Casimir inequalities for the spin-(2, 3/2) Heisenberg comb

Each cell n ∈ ℤ has spins aₙ and bₙ of lengths 2 and 3/2 (ħ = 1), and

H = Σₙ [aₙ·aₙ₊₁ − 2 aₙ·bₙ].

Bound the ground-state energy per cell, e, in exact rationals by adding angular momenta.

Bounds and percentage ranges are rounded outwards (lower ends down, upper ends up). The gap and percentages come from the printed bounds.

Averaged over n, let x = ⟨aₙ·aₙ₊₁⟩ and y = ⟨aₙ·bₙ⟩, so that e = x − 2y. A block here is two groups of spins, with one coupling inside each and one between them. The pairs in a group of total length A add up to [A(A + 1) − Σs(s + 1)]/2, and groups of lengths A ≥ B have a scalar product in [−B(A + 1), AB]. A block's lowest level is a linear inequality on the means, and a linear program combines these.

Single bonds give x ≥ −6 and y ≤ 3, so e ≥ −6 − 6 = −12.

Blocks of three spins:
- a₂·(a₁ + a₃) ≥ −2×(4 + 1), so x ≥ −5 (the last optimum had −6).
Then e = x − 2y ≥ −5 − 6 = −11. An optimal point is x = −5, y = 3. Such blocks of four, five or six gain nothing in x and y alone.

All two-group blocks of up to six among seven consecutive spins (ordered a₁, b₁, a₂, …), with 10 unknowns, stay at −11.

From above, take products of blocks in which two groups at full length are coupled to their least total spin. The projection theorem gives the moments, and a bond between blocks has their product. Periods of 1, 2, 3 and 4 cells were searched.
- Single spins, repeated every two cells: point a₁, b₁ up and a₂, b₂ down. Then x = −4 and y = 3, so e ≤ −10.
- Pairs: nothing lower was found.
- Up to five spins: nothing lower was found.

Numerically, locally translation-invariant density matrices on 6 spins certify e ≥ −10.621 (4 s for the best cluster tried), and a matrix-product state of bond dimension 32 certifies e ≤ −10.494 (0.9 s). The gap between the rational bounds −11 and −10 is 1.00, about 9.5% of |e| ≈ 10.494. By the numerical bounds, the rational lower bound's own error is 37 to 51% of that gap.

The matrix-product state has x = −4.547 and y = 2.974 (uncertified). Its excess over −11 is the sum of each inequality's slack times its multiplier:

inequality | slack | multiplier | product
x ≥ −5 | 0.453 | 1 | 0.453
y ≤ 3 | 0.026 | 2 | 0.052

These products, from the rounded means, add up to 0.505.